Bazley's bounds for two particles on a 4-sphere, with softened dipolar repulsion

Two spin-½ fermions on the surface of a 4-sphere in ℝ⁵ have H = −½(∇₁² + ∇₂²) + V, with V = 10/(1 + r³) along the chord r, for unit radius. E is the lowest level of symmetry ¹S, whose states are functions of r alone.

Bounds are rounded outwards (lower ones down, upper ones up). Gaps come from the printed numbers.

Write the state as f(r) times the free state with orbital momenta 0 and 0. On f, H = K + V, and means ⟨…⟩ have the weight r³(4 − r²) on [0, 2]. Here Krᵏ = ¼k(k + 6) rᵏ − k(k + 2) rᵏ⁻², so Kr² = −8 + 4r² and Kr⁴ = −24r² + 10r⁴. ⟨Krᵏ⟩ = 0 and ⟨r⟩ = 48/35 give ⟨r²⟩ = 2, ⟨r³⟩ = 64/21, ⟨r⁴⟩ = 24/5, ⟨r⁵⟩ = 256/33, ⟨r⁶⟩ = 64/5, ⟨r⁷⟩ = 3072/143, ⟨r⁸⟩ = 256/7, ⟨r⁹⟩ = 4096/65 and ⟨r¹¹⟩ = 16384/85.

K has eigenfunctions f₀ = 1, f₁ = 1 − (1/2)r² and f₂ = 1 − (5/4)r² + (5/16)r⁴, at 0, 4 and 10, and ⟨f₁²⟩ = ⟨1 − r² + (1/4)r⁴⟩ = 1 − 2 + 6/5 = 1/5 and ⟨f₂²⟩ = ⟨1 − (5/2)r² + (35/16)r⁴ − (25/32)r⁶ + (25/256)r⁸⟩ = 1 − 5 + 21/2 − 10 + 25/7 = 1/14. If P projects on the first n, Schwarz's inequality gives Bazley's V ≥ P(PV⁻¹P)⁻¹P. K plus this smaller operator is an n × n matrix with all other levels untouched, so its levels are lower bounds. V⁻¹ = (1 + r³)/10 needs
⟨f₀|1 + r³|f₀⟩ = ⟨1 + r³⟩ = 1 + 64/21 = 85/21
⟨f₀|1 + r³|f₁⟩ = ⟨1 − (1/2)r² + r³ − (1/2)r⁵⟩ = 1 − 1 + 64/21 − 128/33 = −64/77
⟨f₁|1 + r³|f₁⟩ = ⟨1 − r² + r³ + (1/4)r⁴ − r⁵ + (1/4)r⁷⟩ = 12923/15015
⟨f₀|1 + r³|f₂⟩ = ⟨1 − (5/4)r² + r³ + (5/16)r⁴ − (5/4)r⁵ + (5/16)r⁷⟩ = 64/1001
⟨f₁|1 + r³|f₂⟩ = ⟨1 − (7/4)r² + r³ + (15/16)r⁴ − (7/4)r⁵ − (5/32)r⁶ + (15/16)r⁷ − (5/32)r⁹⟩ = −64/273
⟨f₂|1 + r³|f₂⟩ = ⟨1 − (5/2)r² + r³ + (35/16)r⁴ − (5/2)r⁵ − (25/32)r⁶ + (35/16)r⁷ + (25/256)r⁸ − (25/32)r⁹ + (25/256)r¹¹⟩ = 31741/102102.
Normalized, V⁻¹ ≈ [[0.4048, −0.1859, 0.02392], [−0.1859, 0.4303, −0.1961], [0.02392, −0.1961, 0.4352]], which is inverted before rounding.
n = 1 gives the level 10/(85/21) ≈ 2.471 < 4, so E ≥ 2.470.
For n = 2, inverting and adding K gives [[3.0817, 1.3309], [1.3309, 6.8986]], with lowest eigenvalue 4.99015 − √(1.90845² + 1.3309²) ≈ 2.663 < 10, so E ≥ 2.663.
For n = 3, inverting and adding K gives [[3.187, 1.632, 0.560], [1.632, 7.760, 1.605], [0.560, 1.605, 12.990]], with lowest eigenvalue 2.664 < 18, so E ≥ 2.664.

Rayleigh–Ritz in the same functions gives upper bounds. Here are the bounds on E, with gaps relative to V's shift of this level, about 2.66.
n | lower | upper | gap
1 | 2.470 | 3.199 | 27%
2 | 2.6634 | 2.6648 | 0.053%
4 | 2.66428 | 2.66454 | 0.0098%
8 | 2.66449527 | 2.66449539 | 4.5×10⁻⁶%
16 | 2.66449537605 | 2.66449537613 | 3.0×10⁻⁹%
Altogether 2.66449537605 ≤ E ≤ 2.66449537613.